H₂⁺ at a bond length of 4 in a spheroidal cavity: a two-sided bound from Temple's inequality, and the terms that raise the lower bound

An electron moves around two fixed nuclei on the z axis: A, of charge 1, at z = −2, and B, of charge 1, at z = 2. Its distances are a from A and b from B. A hard wall confines it to a + b ≤ 8. E is the ground-state energy. In atomic units, without the constant Coulomb energy between A and B,
  H = −∇²/2 + V, with V = −1/a − 1/b.
The task is to bound E from both sides, without a basis set. Proved bounds are rounded outwards at each step, starting from unrounded values. The window and the final percentages come from the printed energies, and a number after “at most” is rounded up.

Use the prolate spheroidal coordinates λ = (a + b)/4 and μ = (a − b)/4, and let p = λ² − μ², so that 1 ≤ λ ≤ 2, −1 ≤ μ ≤ 1 and V = −λ/p. The lowest state is unique and has no nodes, so it is a function of λ and μ that is even in μ. With Δ = ∇²,
  |∇λ|² = (λ² − 1)/(4p), |∇μ|² = (1 − μ²)/(4p), ∇λ·∇μ = 0, Δλ = λ/(2p), Δμ = −μ/(2p).

Let E₁ be the next level among states of this form, or the start of their continuum if there is none. On these states (H − E)(H − E₁) ≥ 0, as no level lies between. For a trial state with mean ⟨H⟩ < E₁ and variance σ² = ⟨H²⟩ − ⟨H⟩², that gives
  ⟨H⟩ − σ²/(E₁ − ⟨H⟩) ≤ E ≤ ⟨H⟩ (Temple's inequality).
E₁ may be replaced by a proved lower bound that is still above ⟨H⟩, but not by a variational estimate, which is too high. So first bound E₁ from below.

Share the kinetic energy between K = −κ∇²/2 − 1/a − 1/b and L = −η²∇²/2, with κ + η² = 1.
Take K first, without the wall. In every state of this symmetry ⟨1/a⟩ = ⟨1/b⟩, so both nuclei may be put at A. Dropping the condition on parity can then only lower each level. The result is hydrogen-like, with levels −2/(κn²), and among all states with this angular momentum about the axis there is one with n = 1 below those with n = 2. So its two lowest levels are at least K₀ = −2/κ and K₁ = −1/(2κ).
Now take L. The spheroid lies inside a sphere of radius 4, which has lower levels. The kinetic energy's levels are η²j²/32, where for the two lowest of this symmetry j is the first zero of the Bessel function of order 1/2 (j² > 9.86) or 5/2 (j² > 33.21). So its two lowest levels are at least L₀ = 0.3081η² and L₁ = 1.037η².
By Weyl's inequality, E₁ is at least K₁ + L₀ and at least K₀ + L₁. Scan η from 0 to 0.95 in steps of 0.05. Some of the results, including the best, are:
  η | K₁ + L₀ | K₀ + L₁
  0 | −0.500 | −2.000
  0.3 | −0.522 | −2.105
  0.6 | −0.671 | −2.752
  0.9 | −2.383 | −9.687
The best is η = 0, which proves E₁ ≥ −0.500.

So use E₁ ≥ −0.5. Now take ψ = wP exp(−S), where w = 2 − λ vanishes on the wall. For any function g,
  H(g exp(−S)) = (Wg + ∇S·∇g − Δg/2) exp(−S), with W = V + ΔS/2 − |∇S|²/2.
The variance is the mean square of Hψ/ψ − ⟨H⟩, the deviation of the local energy. Each round shows how much of it lies in a few regions, but chooses its term by scanning a fixed list of 12 terms for P and 3 for S, with S limited to three terms in all. A constant in a denominator is tried at two values, and the better is used. Terms are ranked by the lower bound that they give. The best term, one of the next four, the one with the lowest ⟨H⟩ and a few drawn at random are shortlisted and optimized more thoroughly, and the best of them is kept. A large variational calculation, which is no part of the proof, is done first to set the regions and the constants, to measure gains and to judge when to stop.
The tables below are only computed. Those of the shortlists use unrounded values, and leave out near-ties with the best. For each state that is kept, P is optimized again after S is rounded, and ⟨H⟩ and σ² are enclosed by quadrature with rigorous error bounds.

Start with S = 1.3λ and P = 1.
Then ⟨H⟩ ≈ −0.6582 and σ² ≤ 0.0869. Temple's correction is at most 0.0869/0.158 ≤ 0.550, which proves −1.209 ≤ E ≤ −0.658.

Round 1. Of four regions, which may overlap, those with the most variance are:
  region | probability | share of σ² | mean deviation there
  min(a, b) < 0.49 | 3% | 65% | −1.0
  λ < 1.03 | 9% | 35% | 0.02
  λ > 1.56 | 6% | 6% | −0.19
With all the parameters optimized again for each shortlisted term:
  term | its coefficient | ⟨H⟩ | σ² | lower bound
  μ²/λ in P | 1.8 | −0.72176 | 0.00979 | −0.7659
  μ² in S | −0.90 | −0.72309 | 0.00665 | −0.7529
  1/(0.5 + λ + μ) + 1/(0.5 + λ − μ) in P | −12 | −0.70095 | 0.0241 | −0.8210
Keep μ² in S. Rounded, S = 1.2λ − 0.9μ² and P = 1.
Then ⟨H⟩ ≈ −0.72312 and σ² ≤ 0.00666. Temple's correction is at most 0.00666/0.223 ≤ 0.0299, which proves −0.7531 ≤ E ≤ −0.7231.

Round 2. Of four regions, which may overlap, those with the most variance are:
  region | probability | share of σ² | mean deviation there
  min(a, b) < 0.49 | 8% | 17% | −0.06
  λ < 1.03 | 8% | 15% | −0.06
  λ > 1.56 | 7% | 51% | −0.10
With all the parameters optimized again for each shortlisted term:
  term | its coefficient | ⟨H⟩ | σ² | lower bound
  μ⁴ in S | 0.15 | −0.72426 | 0.00508 | −0.7469
  1/λ² in P | 0.40 | −0.72298 | 0.00353 | −0.7388
  λ in P | no gain (meaning under about 1% of what is left to gain)
  μ² in P | 0.87 | −0.72427 | 0.00495 | −0.7463
  λ² in S | −0.31 | −0.72315 | 0.00228 | −0.7334
  1/(3 + λ + μ) + 1/(3 + λ − μ) in P | −50 | −0.72306 | 0.00584 | −0.7492
Keep λ² in S, although μ² in P gives a lower ⟨H⟩. Rounded, S = 2λ − 0.86μ² − 0.31λ² and P = 1.
Then ⟨H⟩ ≈ −0.72309 and σ² ≤ 0.00230. Temple's correction is at most 0.00230/0.223 ≤ 0.0104, which proves −0.7335 ≤ E ≤ −0.7230.

Round 3. Of four regions, which may overlap, those with the most variance are:
  region | probability | share of σ² | mean deviation there
  min(a, b) < 0.49 | 7% | 20% | −0.052
  λ < 1.03 | 8% | 21% | 0.012
  μ² < 0.015 | 9% | 19% | 0.065
With all the parameters optimized again for each shortlisted term:
  term | its coefficient | ⟨H⟩ | σ² | lower bound
  1/λ² in P | −0.13 | −0.723266 | 0.00204 | −0.73242
  λ in P | −21 | −0.723259 | 0.00204 | −0.73238
  1/(0.5 + λ + μ) + 1/(0.5 + λ − μ) in P | −0.048 | −0.723965 | 0.00162 | −0.73119
  μ² in P | 0.91 | −0.725003 | 1.87×10⁻⁴ | −0.72583
Keep μ² in P. Rounded, S = 2λ − 0.35μ² − 0.31λ² and P = 1 + 0.9μ².
Then ⟨H⟩ ≈ −0.7250033 and σ² ≤ 1.88×10⁻⁴. Temple's correction is at most 1.88×10⁻⁴/0.225 ≤ 8.36×10⁻⁴, which proves −0.725840 ≤ E ≤ −0.725003.

Round 4. Of four regions, which may overlap, those with the most variance are:
  region | probability | share of σ² | mean deviation there
  min(a, b) < 0.49 | 8% | 20% | −0.008
  λ < 1.03 | 8% | 12% | 0.012
  λ > 1.56 | 8% | 47% | 0.017
With all the parameters optimized again for each shortlisted term:
  term | its coefficient | ⟨H⟩ | σ² | lower bound
  μ⁶ in P | −0.018 | −0.725004 | 1.83×10⁻⁴ | −0.72582
  λ²μ² in P | no gain
  1/(0.5 + λ + μ) + 1/(0.5 + λ − μ) in P | −0.045 | −0.725012 | 1.22×10⁻⁴ | −0.72556
  1/λ² in P | −0.095 | −0.724980 | 1.27×10⁻⁴ | −0.72554
  μ²/λ in P | −0.13 | −0.724998 | 1.59×10⁻⁴ | −0.72571
  λ³ in P | 0.0068 | −0.724998 | 1.82×10⁻⁴ | −0.72581
Keep 1/λ² in P, although 1/(0.5 + λ + μ) + 1/(0.5 + λ − μ) in P gives a lower ⟨H⟩. Rounded, S = 2.2λ − 0.35μ² − 0.36λ² and P = 1 + 0.82μ² − 0.09/λ².
Then ⟨H⟩ ≈ −0.7249848 and σ² ≤ 1.28×10⁻⁴. Temple's correction is at most 1.28×10⁻⁴/0.224 ≤ 5.72×10⁻⁴, which proves −0.725557 ≤ E ≤ −0.724984.

Round 5. Of four regions, which may overlap, those with the most variance are:
  region | probability | share of σ² | mean deviation there
  min(a, b) < 0.49 | 8% | 17% | −0.006
  λ < 1.03 | 8% | 11% | −0.003
  λ > 1.56 | 8% | 43% | 0.011
With all the parameters optimized again for each shortlisted term:
  term | its coefficient | ⟨H⟩ | σ² | lower bound
  λ² in P | −0.033 | −0.7250090 | 9.40×10⁻⁵ | −0.725427
  1/(0.5 + λ) in P | 1.4 | −0.7250277 | 5.01×10⁻⁵ | −0.725250
  1/(0.5 + λ + μ) + 1/(0.5 + λ − μ) in P | −0.040 | −0.7250197 | 5.19×10⁻⁵ | −0.725250
  μ²/λ in P | −0.20 | −0.7250327 | 2.47×10⁻⁵ | −0.725142
Keep μ²/λ in P. Rounded, S = 2.48λ − 0.355μ² − 0.434λ² and P = 1 + 0.99μ² − 0.13/λ² − 0.201μ²/λ.
Then ⟨H⟩ ≈ −0.7250322 and σ² ≤ 2.54×10⁻⁵. Temple's correction is at most 2.54×10⁻⁵/0.225 ≤ 1.13×10⁻⁴, which proves −0.725146 ≤ E ≤ −0.725032.
In one more round, the best term closes less than a fifth of the gap from the last table's best bound to the large calculation's E, so stop here.

The window is 1.1×10⁻⁴ wide. The large variational calculation gives E ≈ −0.725036 and E₁ ≤ 0 (computed). So 96% of the window lies below E, and a better bound on E₁ could cut Temple's correction by at most 69%.